Building Bazley's bound for ¹Σ⁺, ³Σ⁺ and ³Π in Be₂Li⁹⁺ (line, R = 0.8 bohr)

Two electrons move in the continuum around fixed nuclei: Be(1), Be(2) and Li lie on a line in that order, with spacing R, where R = 0.8. In atomic units Ĥ = h₁ + h₂ + 1/r₁₂, with h = −∇²/2 − 4/r_Be(1) − 4/r_Be(2) − 3/r_Li. Energies omit the nuclear repulsion, 12/0.8 + 16/0.8 + 12/1.6 = 42.5. The point group is C∞v, of whose rotations about the z axis only multiples of 45° are used to sort the states. In each of the sectors ¹Σ⁺ (totally symmetric), ³Σ⁺ and ³Π (transforming like x), the levels are E₀ ≤ E₁ ≤ …, with each multiplet counted once. Which configurations carry the lower bound on E₀?

Bounds are rounded outwards (lower ones down, upper ones up). Gaps and percentages come from the printed numbers.

The states of h below −2.78 are counted by the eigenvalues above 1 of its Birman–Schwinger kernel. Expanding that in 1950 Sturmians, with a bound on the rest, shows that eigenvalue number 32 is at most 0.972, so there are only 31: 11×σ + 6×π + 3×δ + φ. Gaussian orbitals |i⟩ approximate those, and 3×π + 4×σ + δ more, marked °, allow for correlation. Bounds on their residuals prove h ≥ Σ eᵢ|i⟩⟨i| − 2.78(1 − P), where P projects on all 43. These are the main ones used below, with their radius about the centre of charge, their mean inverse distance from each kind of centre (which shows where they sit) and their e:

orbital | √⟨r²⟩ | ⟨1/r_Be(1)⟩ | ⟨1/r_Be(2)⟩ | ⟨1/r_Li⟩ | e
1σ | 0.494 | 1.81 | 3.53 | 1.16 | −17.158
2σ | 0.765 | 3.38 | 1.84 | 1.05 | −14.099
3σ | 0.928 | 1.00 | 1.69 | 3.00 | −10.958
1π | 0.873 | 1.13 | 1.45 | 0.94 | −8.573
4σ | 1.2 | 1.05 | 1.20 | 0.82 | −6.864
2π | 1.2 | 1.04 | 1.00 | 0.98 | −6.280
5σ | 1.4 | 1.24 | 1.06 | 0.78 | −5.980
6σ | 1.5 | 1.03 | 1.01 | 1.06 | −5.017
3π | 1.7 | 0.70 | 0.86 | 0.67 | −4.700
9σ | 2.5 | 0.65 | 0.60 | 0.48 | −3.384
6π | 2.9 | 0.45 | 0.53 | 0.44 | −2.896
13σ° | 1.6 | 1.25 | 1.70 | 1.11 | −1.276
9π° | 1.5 | 0.97 | 2.03 | 0.88 | −0.662

Without repulsion a configuration has its bare energy, the sum of its e. A state with an electron outside P is only known to lie above −17.158 − 2.78 = −19.938, a ceiling on every bound from these orbitals. Bazley's projection restores part of the repulsion: by Cauchy–Schwarz, 1/r₁₂ is at least the operator that is (Q r₁₂ Q)⁻¹ on a set Q of configurations and 0 elsewhere, so that replacement lowers every level. A bound is set either by an eigenvalue of the matrix inside Q or by something left outside. Q starts from the lowest configuration. Each later step adds the lowest one outside if that holds the bound down, and otherwise the one that gains most at that step. The first few give a certificate: with their bare energies D on a diagonal and a rounded matrix M ≥ Q r₁₂ Q, completing squares in D + M⁻¹ − x leaves as many negative ones as there are eigenvalues below x. That is done with the exact M⁻¹ and shown rounded, without terms under 0.0005, and rounding M and x can leave it a little below the table's row for the same configurations. The conclusions use each table's last row, and not these short certificates.

¹Σ⁺ has 15·16/2 (σ⊗σ) + 9·10/2 (π⊗π) + 4·5/2 (δ⊗δ) + 1·2/2 (φ⊗φ) = 176 configurations. From above, 256 correlated Gaussians give −32.2722, which leaves 2.0438 to recover from bare (1σ)².

added to Q | its bare energy | bound set by | E₀ ≥ | recovered
(1σ)² | −17.158 − 17.158 = −34.316 | Q's matrix | −32.703 | 78.9%
(2σ)² | −14.099 − 14.099 = −28.198 | Q's matrix | −32.637 | 82.2%
1σ 3σ | −17.158 − 10.958 = −28.116 | Q's matrix | −32.592 | 84.4%
1σ 4σ | −17.158 − 6.864 = −24.022 | Q's matrix | −32.569 | 85.5%
1σ 2σ | −17.158 − 14.099 = −31.257 | Q's matrix | −32.557 | 86.1%
(1π)² | −8.573 − 8.573 = −17.146 | Q's matrix | −32.548 | 86.5%
(3σ)² | −10.958 − 10.958 = −21.916 | Q's matrix | −32.539 | 86.9%
all 176 |  | Q's matrix | −32.399 | 93.8%

For the first three, with x = −32.597:

rows of M | rows of M⁻¹, to four decimals | diagonal of D + M⁻¹ − x
0.621  −0.157  0.162 | 1.7455  0.2912  −0.2361 | 0.0265
−0.157  0.796  −0.179 | 0.2912  1.3588  0.2007 | 5.7578
0.162  −0.179  0.977 | −0.2361  0.2007  1.0995 | 5.5805

The quadratic form is about 5.758(v₂ + 0.051v₁ + 0.035v₃)² + 5.573(v₃ − 0.044v₁)² + 0.0009v₁². Outside Q nothing is below 1σ 2σ at −31.257, so E₀ ≥ −32.597, against the table's −32.592.

³Σ⁺ has 15·14/2 (σ⊗σ) + 9·8/2 (π⊗π) + 4·3/2 (δ⊗δ) = 147 configurations. From above, 256 correlated Gaussians give −30.0897, which leaves 1.1673 to recover from bare 1σ 2σ.

added to Q | its bare energy | bound set by | E₀ ≥ | recovered
1σ 2σ | −17.158 − 14.099 = −31.257 | Q's matrix | −30.216 | 89.2%
2σ 3σ | −14.099 − 10.958 = −25.057 | Q's matrix | −30.183 | 92.0%
1σ 5σ | −17.158 − 5.980 = −23.138 | Q's matrix | −30.172 | 92.9%
2σ 5σ | −14.099 − 5.980 = −20.079 | Q's matrix | −30.164 | 93.6%
2σ 6σ | −14.099 − 5.017 = −19.116 | Q's matrix | −30.159 | 94.1%
2σ 13σ° | −14.099 − 1.276 = −15.375 | Q's matrix | −30.154 | 94.5%
2σ 9σ | −14.099 − 3.384 = −17.483 | Q's matrix | −30.149 | 94.9%
all 147 |  | Q's matrix | −30.112 | 98.1%

For the first three, with x = −30.173:

rows of M | rows of M⁻¹, to four decimals | diagonal of D + M⁻¹ − x
0.961  −0.220  −0.124 | 1.0903  0.1656  0.0917 | 0.0063
−0.220  1.410  0.070 | 0.1656  0.7362  −0.0230 | 5.8522
−0.124  0.070  1.348 | 0.0917  −0.0230  0.7515 | 7.7865

The quadratic form is about 7.786(v₃ + 0.012v₁ − 0.003v₂)² + 5.852(v₂ + 0.028v₁)² + 0.0005v₁². Outside Q nothing is below 1σ 3σ at −28.116, so E₀ ≥ −30.173, against the table's −30.172.

³Π has 15·9 (σ⊗π) + 9·4 (π⊗δ) + 4·1 (δ⊗φ) = 175 configurations. From above, 256 correlated Gaussians give −24.5604, which leaves 1.1706 to recover from bare 1σ 1π.

added to Q | its bare energy | bound set by | E₀ ≥ | recovered
1σ 1π | −17.158 − 8.573 = −25.731 | Q's matrix | −24.707 | 87.5%
1σ 3π | −17.158 − 4.700 = −21.858 | Q's matrix | −24.680 | 89.8%
2σ 2π | −14.099 − 6.280 = −20.379 | Q's matrix | −24.669 | 90.7%
1π 4σ | −8.573 − 6.864 = −15.437 | Q's matrix | −24.658 | 91.7%
1σ 9π° | −17.158 − 0.662 = −17.820 | Q's matrix | −24.651 | 92.3%
1σ 6π | −17.158 − 2.896 = −20.054 | Q's matrix | −24.638 | 93.4%
3σ 1π | −10.958 − 8.573 = −19.531 | Q's matrix | −24.632 | 93.9%
all 175 |  | Q's matrix | −24.583 | 98.1%

For the first three, with x = −24.67:

rows of M | rows of M⁻¹, to four decimals | diagonal of D + M⁻¹ − x
0.977  −0.225  −0.136 | 1.0692  0.1388  0.0985 | 0.0082
−0.225  1.661  0.102 | 0.1388  0.6229  −0.0335 | 3.4349
−0.136  0.102  1.332 | 0.0985  −0.0335  0.7634 | 5.0544

The quadratic form is about 5.054(v₃ + 0.019v₁ − 0.007v₂)² + 3.435(v₂ + 0.041v₁)² + 0.0006v₁². Outside Q nothing is below 1σ 2π at −23.438, so E₀ ≥ −24.67, against the table's −24.669.

Taking out of the full Q every configuration with an orbital of one symmetry lowers the bounds by:

orbitals | ¹Σ⁺ | ³Σ⁺ | ³Π
σ | 1.917 (to bare (1σ)²) | 1.145 (to bare 1σ 2σ) | 1.148 (to bare 1σ 1π)
π | 0.049 | 0.007 | 1.148 (to bare 1σ 1π)
δ | 0.001 | under 0.001 | 0.013
φ | under 0.001 | unused | under 0.001

The full bounds took 28 s. In the vector that attains each (uncertified), the slack comes from the projected repulsion and from replacing h by e. Those two parts reach from the unrounded bound up to that vector's own true energy, and so need not add up to the gap to the Gaussians' upper bound. That gap is also given relative to the ionization energy (the ion's ground energy, from a separate trial function, less this level's upper bound: −17.154 + 32.272 = 15.118 for ¹Σ⁺, −17.154 + 30.089 = 12.935 for ³Σ⁺, −17.154 + 24.560 = 7.406 for ³Π).

sector | leading weights | true − projected repulsion | ⟨h₁ + h₂⟩ − bare | gap
¹Σ⁺ | (1σ)² 0.981, 1σ 2σ 0.0077, (2σ)² 0.0050 | 1.9452 − 1.8135 = 0.1317 | 0.0103 | 0.1268 (0.84%)
³Σ⁺ | 1σ 2σ 0.997, 2σ 3σ 0.0012, 1σ 3σ 0.00040 | 1.1437 − 1.1286 = 0.0151 | 0.0088 | 0.0223 (0.17%)
³Π | 1σ 1π 0.994, 1σ 3π 0.0035, 2σ 2π 0.00063 | 1.1357 − 1.1183 = 0.0174 | 0.0076 | 0.0226 (0.31%)